Keeping one direction of a positive remainder for a cosh-type well in four-dimensional hyperbolic space

(a) A particle in four-dimensional hyperbolic space of curvature −1 has H = −∇² + V with V = (1/2) cosh²r − 36 sech²r (ħ²/2m = 1), where r is the distance from a fixed point. E₀ is its lowest energy. Compare V with a solvable potential, then improve that bound by the Cauchy–Schwarz inequality.
(b) As in (a), with V = 2 cosh²r − 36 sech²r.
(c) As in (a), with V = 9 cosh²r − 36 sech²r.

Bounds are rounded outwards (lower ones down, upper ones up). Percentages come from the rounded numbers as printed.

(a) The ground state has no node, so work among radial states. Here ∇²ψ = ψ″ + 3ψ′ coth r, with weight sinh³r. Put y = sech²r ∈ (0, 1], so that y′ = −2y tanh r, tanh²r = 1 − y and V = 1/(2y) − 36y.

With the Pöschl–Teller potential V₀ = −143y/4, H₀ has levels eₙ = 9/4 − (4 − 2n)² for n < 2, and a continuum from 9/4. It has φ = (sech r)^(11/2) at energy e₀ = −55/4 and a gap Δ = 12 above it. The remainder P = V − V₀ − 1/4 is nonnegative,
  y(V − V₀ − 1/4) = 1/2 − y/4 − y²/4 = (1 − y)(1/2 + y/4) ≥ 0
and dropping it gives E₀ ≥ −55/4 + 1/4 = −27/2.

Keep instead P ≥ |Pφ⟩⟨Pφ|/⟨P⟩ and H₀ ≥ e₀ + Δ(1 − |φ⟩⟨φ|). Their sum exceeds e₀ by at least the lower eigenvalue δ of a 2 × 2 matrix on the span of φ and Pφ, with trace Δ + ⟨P²⟩/⟨P⟩ and determinant Δ⟨P⟩. Averaging over the normalized φ², ⟨yⁿ⁺¹⟩/⟨yⁿ⟩ = (n + 4)/(n + 6), so ⟨1/y²⟩ = 10/3, ⟨1/y⟩ = 5/3, ⟨y⟩ = 2/3 and ⟨y²⟩ = 10/21. Then
  ⟨P⟩ = ⟨1/(2y) − 1/4 − y/4⟩ = 5/6 − 1/4 − 1/6 = 5/12
  ⟨P²⟩ = ⟨1/(4y²) − 1/(4y) − 3/16 + y/8 + y²/16⟩ = 5/6 − 5/12 − 3/16 + 1/12 + 5/168 = 115/336
  trace = 12 + (115/336)/(5/12) = 359/28 and determinant = 5
so E₀ ≥ −27/2 + δ = −27/2 + 359/56 − √((359/56)² − 5) > −13.0974. From above, φ itself gives E₀ ≤ −27/2 + 5/12 = −157/12 < −13.0833.

So −13.0974 ≤ E₀ ≤ −13.0833, a gap of 0.063% of the zero-point energy (22.4). Numerically (uncertified) E₀ ≈ −13.09560. On the same scale the lower bounds −13.5000 and −13.0974 miss it by 1.8% and 0.0080%, and the upper by 0.055%. The projection recovers 99.6% of what dropping P lost.

(b) Put y = sech²r ∈ (0, 1], so that y′ = −2y tanh r, tanh²r = 1 − y and V = 2/y − 36y.

With the Pöschl–Teller potential V₀ = −42y, H₀ has levels eₙ = 9/4 − (9/2 − 2n)² for n < 9/4, and a continuum from 9/4. It has φ = sech⁶r at energy e₀ = −18 and a gap Δ = 14 above it. The remainder P = V − V₀ − 83/12 is nonnegative,
  y(V − V₀ − 83/12) = 2 − 83y/12 + 6y² = 6(y − 83/144)² + 23/3456 ≥ 0
and dropping it gives E₀ ≥ −18 + 83/12 = −133/12.

Averaging over the normalized φ², ⟨yⁿ⁺¹⟩/⟨yⁿ⟩ = (2n + 9)/(2n + 13), so ⟨1/y²⟩ = 99/35, ⟨1/y⟩ = 11/7, ⟨y⟩ = 9/13 and ⟨y²⟩ = 33/65. Then
  ⟨P⟩ = ⟨2/y − 83/12 + 6y⟩ = 22/7 − 83/12 + 54/13 = 415/1092
  ⟨P²⟩ = ⟨4/y² − 83/(3y) + 10345/144 − 83y + 36y²⟩ = 396/35 − 913/21 + 10345/144 − 747/13 + 1188/65 = 32351/65520
  trace = 14 + (32351/65520)/(415/1092) = 380951/24900 and determinant = 415/78
so E₀ ≥ −133/12 + δ = −133/12 + 380951/49800 − √((380951/49800)² − 415/78) > −10.7273. From above, φ itself gives E₀ ≤ −133/12 + 415/1092 = −974/91 < −10.7032.

Take ψ = (1 − y/3)φ with φ = (sech r)^(13/2), so that ψ′/φ = (17y/6 − 13/2) tanh r. Averaging over the normalized φ², ⟨yⁿ⁺¹⟩/⟨yⁿ⟩ = (n + 5)/(n + 7), so ⟨1/y⟩ = 3/2, ⟨y⟩ = 5/7, ⟨y²⟩ = 15/28 and ⟨y³⟩ = 5/12. Then
  norm = ⟨1 − 2y/3 + y²/9⟩ = 1 − 10/21 + 5/84 = 7/12
  kinetic = ⟨169/4 − 949y/12 + 1615y²/36 − 289y³/36⟩ = 169/4 − 4745/84 + 8075/336 − 1445/432 = 1219/189
  potential = ⟨2/y − 4/3 − 322y/9 + 24y² − 4y³⟩ = 3 − 4/3 − 230/9 + 90/7 − 5/3 = −800/63
and E₀ ≤ (1219/189 − 800/63)/(7/12) = −4724/441 < −10.7120.

So −10.7273 ≤ E₀ ≤ −10.7120, a gap of 0.066% of the zero-point energy (23.3). Numerically (uncertified) E₀ ≈ −10.71555. On the same scale the lower bounds −11.0834 and −10.7273 miss it by 1.6% and 0.050%, and the upper bounds −10.7032 and −10.7120 by 0.053% and 0.015%. The projection recovers 97% of what dropping P lost.

(c) Put y = sech²r ∈ (0, 1], so that y′ = −2y tanh r, tanh²r = 1 − y and V = 9/y − 36y.

With the Pöschl–Teller potential V₀ = −255y/4, H₀ has levels eₙ = 9/4 − (6 − 2n)² for n < 3, and a continuum from 9/4. It has φ = (sech r)^(15/2) at energy e₀ = −135/4 and a gap Δ = 20 above it. The remainder P = V − V₀ − 158/5 is nonnegative,
  y(V − V₀ − 158/5) = 9 − 158y/5 + 111y²/4 = (111/4)(y − 316/555)² + 11/2775 ≥ 0
and dropping it gives E₀ ≥ −135/4 + 158/5 = −43/20.

Averaging over the normalized φ², ⟨yⁿ⁺¹⟩/⟨yⁿ⟩ = (n + 6)/(n + 8), so ⟨1/y²⟩ = 21/10, ⟨1/y⟩ = 7/5, ⟨y⟩ = 3/4 and ⟨y²⟩ = 7/12. Then
  ⟨P⟩ = ⟨9/y − 158/5 + 111y/4⟩ = 63/5 − 158/5 + 333/16 = 29/16
  ⟨P²⟩ = ⟨81/y² − 2844/(5y) + 74903/50 − 8769y/5 + 12321y²/16⟩ = 1701/10 − 19908/25 + 74903/50 − 26307/20 + 28749/64 = 9109/1600
  trace = 20 + (9109/1600)/(29/16) = 67109/2900 and determinant = 145/4
so E₀ ≥ −43/20 + δ = −43/20 + 67109/5800 − √((67109/5800)² − 145/4) > −0.461. From above, φ itself gives E₀ ≤ −43/20 + 29/16 = −27/80 < −0.337.

So −0.461 ≤ E₀ ≤ −0.337, a gap of 0.47% of the zero-point energy (26.6). Numerically (uncertified) E₀ ≈ −0.4006. On the same scale the lower bounds −2.150 and −0.461 miss it by 6.6% and 0.23%, and the upper by 0.24%. The projection recovers 97% of what dropping P lost.